A donor in a square quantum well in a strong magnetic field

A unit charge sits at the origin, and the electron is kept to 0 < z < 1 by hard walls, with no image forces. In effective atomic units the nonrelativistic electron has H = ½(p + A)² − 25 − 1/r, with A = 25(−y, x, 0), so B = 50, and the lowest Landau level is at 0. In the 3D continuum, enclose E, the lowest level with L_z = −1.

Bounds, including those on constants and percentages, are rounded outwards (lower ones down, upper ones up), as are the least and greatest depths. Gaps and percentages come from the printed numbers.

Since 1/r ≤ 1/z, one-dimensional hydrogen gives E ≥ −1/2. Binding is measured from the empty well's lowest level, ½π² ≈ 4.93480.

The Landau level n costs 50n. Let Vₙ(z) be the attraction's element between levels 0 and n. A unit charge at the origin has V₀ = 5·[(1 − 2ζ²)g + 2ζ]/2, with ζ = 5·|z| and g = √π exp(ζ²) erfc ζ. That peaks at ½√(25π) ≤ 4.44, where (Vₙ/V₀)² = 1/8, 3/64 and 25/1024 for n = 1, 2, 3, and falls as 1/|z| − 0.04/|z|³. On n ≥ 1, a computed matrix norm gives 1/r ≤ 0.73n√B, so the attraction and E use at most 0.73/√50 + 4.9349/50 ≤ 0.21 of those levels' cost. Completing the square on them puts E between the lowest levels of the 1D wells V₀ and
  W = V₀ + Y/0.79,  Y = Σ Vₙχₙ over all n ≥ 1.
Freezing z gives χₙ = Vₙ/(50n), and Schur's test allows the smoothed χₙ = (50n + ½p_z²)⁻¹Vₙ, taken on the whole line. The table's Y is summed from unrounded Vₙ.
z | axial attraction | V₀ | V₁ | V₂ | frozen Y | smoothed Y
0 | ∞ | 4.43 | 1.57 | 0.96 | 0.066 | 0.048
0.075 | 13.3 | 4.06 | 1.23 | 0.66 | 0.037 | 0.032
0.15 | 6.67 | 3.47 | 0.819 | 0.36 | 0.015 | 0.015
0.3 | 3.33 | 2.51 | 0.351 | 0.10 | 0.0026 | 0.0032
0.6 | 1.67 | 1.52 | 0.0880 | 0.012 | 1.6e-4 | 2.0e-4

The nodes of u″ = −q²u, q² = 2(depth + ε), count the levels below ε. Take ε = 2.91 with the frozen W's greatest depth in each step, and ε = 3.12 with V₀'s least. Start from u(0) = 0, and carry q and u′/u unrounded.
z | greatest | q | final u′/u | least | q | final u′/u
0 to 0.13 | 4.52 | 3.85 | 7.04 | 3.62 | 3.67 | 7.10
0.13 to 0.18 | 3.66 | 3.62 | 4.70 | 3.24 | 3.57 | 4.75
0.18 to 0.23 | 3.26 | 3.51 | 3.29 | 2.9 | 3.47 | 3.34
0.23 to 0.27 | 2.92 | 3.41 | 2.49 | 2.66 | 3.40 | 2.54
0.27 to 0.31 | 2.68 | 3.34 | 1.86 | 2.46 | 3.34 | 1.89
0.31 to 0.35 | 2.47 | 3.28 | 1.33 | 2.27 | 3.28 | 1.36
0.35 to 0.39 | 2.29 | 3.22 | 0.862 | 2.11 | 3.23 | 0.887
0.39 to 0.43 | 2.13 | 3.17 | 0.441 | 1.96 | 3.19 | 0.462
0.43 to 0.48 | 1.98 | 3.13 | −0.0507 | 1.81 | 3.14 | −0.0344
0.48 to 0.52 | 1.82 | 3.08 | −0.432 | 1.7 | 3.10 | −0.423
0.52 to 0.57 | 1.71 | 3.04 | −0.917 | 1.57 | 3.06 | −0.915
0.57 to 0.63 | 1.59 | 3.00 | −1.55 | 1.45 | 3.02 | −1.56
0.63 to 0.69 | 1.46 | 2.96 | −2.30 | 1.34 | 2.99 | −2.32
0.69 to 0.78 | 1.35 | 2.92 | −3.91 | 1.2 | 2.94 | −3.96
0.78 to 1 | 1.21 | 2.87 | −1280 | 0.963 | 2.86 | 952 (after a node)
With 0 and 1 nodes, 2.91 ≤ E ≤ 3.12.

With fine steps, and χ₁ to χ_N smoothed and used in the trial f(z)(|0⟩ + Σχₙ|n⟩):
N | lower | upper | gap/binding | seconds
0 | 3.0147 | 3.0174 | 0.14% | 0.07
1 | 3.0145 | 3.0164 | 0.099% | 0.07
3 | 3.0145 | 3.0163 | 0.094% | 0.07
10 | 3.0145 | 3.0163 | 0.094% | 0.07
Relative gaps use the electron's binding energy at the best upper bound, 1.9185. The adiabatic approximation, which keeps V₀ alone, has its level between 3.0172 and 3.0174. So the fine steps account for a gap of at most 0.011%, and that approximation misses between 0.046% and 0.15% of the binding. The binding energy is overstated 2.8 times by 1/r ≤ 1/z.

The adiabatic state has ⟨V₀⟩ ≈ 1.94, ⟨z⟩ ≈ 0.49 and √⟨z²⟩ ≈ 0.519 (uncertified), and rms distance from the axis √(4/50) ≈ 0.283.

Varying the lower wall's z at fixed width:
lower wall's z | lower | upper
0 | 3.0145 | 3.0163
−0.125 | 2.5226 | 2.5260
−0.25 | 1.9658 | 1.9709
−0.375 | 1.5337 | 1.5400
−0.5 | 1.3744 | 1.3811